Weighted clusters for the spin-1/2 Heisenberg model on a modulated square lattice, J = (0.5, 1, 0.4, 0.2)

Spins 1/2 sit on an infinite square lattice with a periodic pattern of couplings. Its 2D cell has four sites (A1, A2, B1, B2), and A2(0,−1) is A2 shifted by (0,−1) cells. Each cell's eight bonds form four symmetry classes:
class 1, J₁ = 0.5: A1–A2, A1–A2(0,−1) (making chains)
class 2, J₂ = 1: A1–B1, A2–B2(1,0) (making dimers)
class 3, J₃ = 0.4: B1–B2, B1–B2(0,−1) (making chains)
class 4, J₄ = 0.2: A1–B1(1,0), A2–B2 (making dimers)
H = Σ J Sᵢ·Sⱼ counts each bond once, with ħ = 1. Bound the ground-state energy per site, e.

Bounds are rounded outwards (lower ones down, upper ones up). Unless stated otherwise, gaps and percentages come from the printed numbers.

Let c₁, c₂, c₃, c₄ be the means of ⟨S·S⟩ over each class. Then e = 0.25 c₁ + 0.5 c₂ + 0.2 c₃ + 0.1 c₄. Adding angular momenta shows c₂ + c₄ ≥ −1 on a two-arm star (A1, B1, B1(1,0)), c₁ + c₂ ≥ −1 on a two-arm star (A1, A2, B1), c₂ + c₃ ≥ −1 on a two-arm star (B1, A1, B2) and 2c₁ + c₂ ≥ −5/4 on a three-arm star (A1, A2, B1, A2(0,−1)). Multiplying by 0.1, 0.15, 0.2 and 0.05 and summing gives e ≥ −0.5125.

Any state bounds e from above. These repeat a unit along the given cell vectors, perhaps with commuting or disjoint gates on top, so that interval arithmetic can evaluate them on the infinite lattice.
optimized unit | repeated by | e ≤
four unentangled spins | (1,0) (0,1) | −0.2625 + 10⁻⁶
four spins with 8 commuting gates exp(−iθSᶻSᶻ), one a bond, in local axes | (1,0) (0,1) | −0.3844
one 16-site cluster | (2,0) (1,−2) | −0.3918
one 16-site cluster joined by three 4-site gates | (2,1) (0,2) | −0.3994

For Anderson's cluster bound, spread one cell's total couplings, 1 for c₁, 2 for c₂, 0.8 for c₃ and 0.4 for c₄, over the matching terms in a cluster, to make an operator W. Averaged over its symmetry copies, ⟨W⟩ = 4e in the ground state, so e ≥ λ/4 for its lowest eigenvalue λ. The weights can be tuned, and other terms added with weights that cancel over equivalent places, since neither changes that average. These are six of 48 clusters tried with tuned weights, each the best trade-off of bound and simplicity in its size range, except V, picked as a weaker contrast:
I, a square with two of its eight neighbours: A1, A2, B2, B1, A1(−1,0), A2(0,−1)
II, A1 with its four neighbours and three further sites: A1, B1, B1(1,0), A1(−1,0), A2, A2(0,−1), B2, B2(0,−1)
III, A1 with its four neighbours and six further sites: A1, B1, B1(1,0), A1(−1,0), A1(1,0), A2, A2(0,−1), B2, B2(0,−1), B2(1,0), B2(1,−1)
IV, A1 with its four neighbours and eight further sites: A1, B1, B1(1,0), A1(−1,0), A1(1,0), A2, A2(0,−1), B2, B2(0,−1), B2(1,0), B2(1,−1), A2(−1,0), A2(−1,−1)
V, a class-4 bond with its six neighbours and five further sites: A1, B1(1,0), A1(1,0), B1, A1(−1,0), A2, A2(0,−1), B2(1,0), B2(1,−1), A2(1,0), A2(1,−1), A1(0,1), A1(0,−1)
VI, a class-2 bond with its six neighbours and six further sites: A1, B1, A1(−1,0), B1(1,0), A1(1,0), A2, A2(0,−1), B2, B2(0,−1), B1(−1,0), A2(−1,0), A2(−1,−1), B2(1,0), B2(1,−1)

The table has certified lower bounds on e, with the number of free weights in brackets. The gap is from a row's best bound to the best trial state's energy, relative to that energy's magnitude, 0.3994.
cluster | sites | bonds by class | equal weights | tuned weights | added pair terms | added four-site terms | gap | seconds
I | 6 | 2+1+1+2 | −0.4775 | −0.4583 (2) | −0.4514 (5) | −0.4512 (11) | 13% | 0.1
II | 8 | 2+1+2+4 | −0.4629 | −0.4397 (2) | −0.4374 (4) | none free | 9.5% | 0.2
III | 11 | 2+4+4+4 | −0.4387 | −0.4220 (5) | −0.4183 (12) | −0.4178 (39) | 4.6% | 1
IV | 13 | 4+6+4+4 | −0.4400 | −0.4193 (7) | −0.4180 (21) | not run | 4.7% | 2
V | 13 | 6+4+2+4 | −0.4383 | −0.4238 (6) | −0.4174 (21) | not run | 4.5% | 2
VI | 14 | 4+7+4+4 | −0.4315 | −0.4190 (8) | −0.4179 (27) | not run | 4.6% | 4
On V, tuned weights close 37% of the gap from −0.4383 and added pair terms 16%.

Number the sites of IV from 1 to 13. Each row's terms share its weight evenly.
for | terms | equal weight | mean in a ground state of that W | tuned weight
c₁ | 1–6, 1–7 | 0.5 | −0.274 | 1
c₁ | 4–12, 4–13 | 0.5 | −0.381 | 0
c₂ | 1–2 | 1/3 | −0.458 | 1.41
c₂ | 3–5 | 1/3 | −0.638 | 0.12
c₂ | 6–10, 7–11 | 2/3 | −0.622 | 0.32
c₂ | 8–12, 9–13 | 2/3 | −0.569 | 0.15
c₃ | 2–8, 2–9 | 0.4 | −0.291 | 0.7
c₃ | 3–10, 3–11 | 0.4 | −0.205 | 0.1
c₄ | 1–3 | 0.1 | −0.167 | 0.27
c₄ | 2–4 | 0.1 | −0.281 | 0.16
c₄ | 6–8, 7–9 | 0.2 | −0.145 | −0.03
Equal weights let c₂ be −0.638 on 3–5 but −0.458 on the equivalent 1–2. Tuning gives these two terms the weights 0.12 and 1.4, and both means become −0.596 in a mixture of the tuned W's lowest states. For total Sᶻ = 1/2, 3/2, 5/2, 7/2, 9/2, W's lowest levels are −1.6770, −1.6375, −1.5750, −1.4288, −1.2262, and no other sector goes below the least of them. With these rounded weights, interval Cholesky factorization proves W ≥ −1.6770, so e ≥ −0.4193.

That optimum still tells apart operators that the lattice makes equivalent. Added terms equalize the sets (a), (b) and (c) in turn, each the best of up to four tried, using seven of the 14 further free weights.
set | added terms | mean just before its turn | weight
(a) | S·S on 1–10, 1–11 | 0.165 | −0.598
(a) | S·S on 2–6, 2–7 | 0.169 | 0.471
(a) | S·S on 4–8, 4–9 | 0.183 | 0.127
(b) | S·S on 1–4 | 0.130 | −0.053
(b) | S·S on 1–5 | 0.130 | −0.11
(b) | S·S on 6–12, 7–13 | 0.145 | 0.163
(c) | S·S on 1–8, 1–9 | 0.154 | −0.132
(c) | S·S on 2–12, 2–13 | 0.155 | −0.047
(c) | S·S on 3–6, 3–7 | 0.167 | 0.255
(c) | S·S on 5–10, 5–11 | 0.167 | −0.076
The eleven earlier weights are now 0.955, 0.045, 1.573, 0.079, 0.222, 0.126, 0.64, 0.16, 0.196, 0.172, 0.032. With this rounding, W ≥ −1.6722, so e ≥ −0.4181, a gain of 0.0012. With unrounded weights, the three steps bring 45%, 27% and 28% of the gain. The table's −0.4180 comes from a separate certificate, with all 21 free weights tuned to seven decimals.

The best lower bound is the table's entry for V with added pair terms, whose certificate isn't printed. So −0.4174 ≤ e ≤ −0.3994, which is 0.1369 to 0.1549 below the unentangled state's −0.2625. Quantum Monte Carlo on 1024 sites at temperature 1/40 gives an uncertified −0.4042 ± 0.0001, 73% of the way from the lower bound to the upper.
uncertified mean | optimum of cluster V | best trial state | difference × coefficient in e
c₁ | −0.2089 | −0.1348 | 0.0185
c₂ | −0.6193 | −0.6725 | −0.0266
c₃ | −0.1969 | −0.1168 | 0.0160
c₄ | −0.1610 | −0.0609 | 0.0100
The last column adds up to 0.0179, which differs from cluster V's gap of 0.0180 owing to rounding.

Retuning cluster IV, without added terms, at other values of J₄ gives these bounds, beside its uncertified means:
J₄ | e ≥ | c₁ | c₂ | c₃ | c₄
−0.4 | −0.4048 | −0.13 | −0.69 | −0.09 | 0.06
−0.2 | −0.4018 | −0.15 | −0.68 | −0.12 | 0.001
0 | −0.4063 | −0.19 | −0.65 | −0.18 | −0.09
0.4 | −0.4399 | −0.27 | −0.55 | −0.25 | −0.24
0.6 | −0.4674 | −0.28 | −0.50 | −0.27 | −0.31
1 | −0.5413 | −0.27 | −0.42 | −0.25 | −0.43
Used as a trial state at another J₄, the original ground state has energy e + (0.5 c₄)(J₄ − 0.2), which can't be below that row's bound. Since e ≤ −0.3994, J₄ = 0.6 gives c₄ ≥ (−0.4674 + 0.3994)/0.2 ≥ −0.340 and J₄ = −0.2 gives c₄ ≤ (−0.4018 + 0.3994)/(−0.2) ≤ 0.012.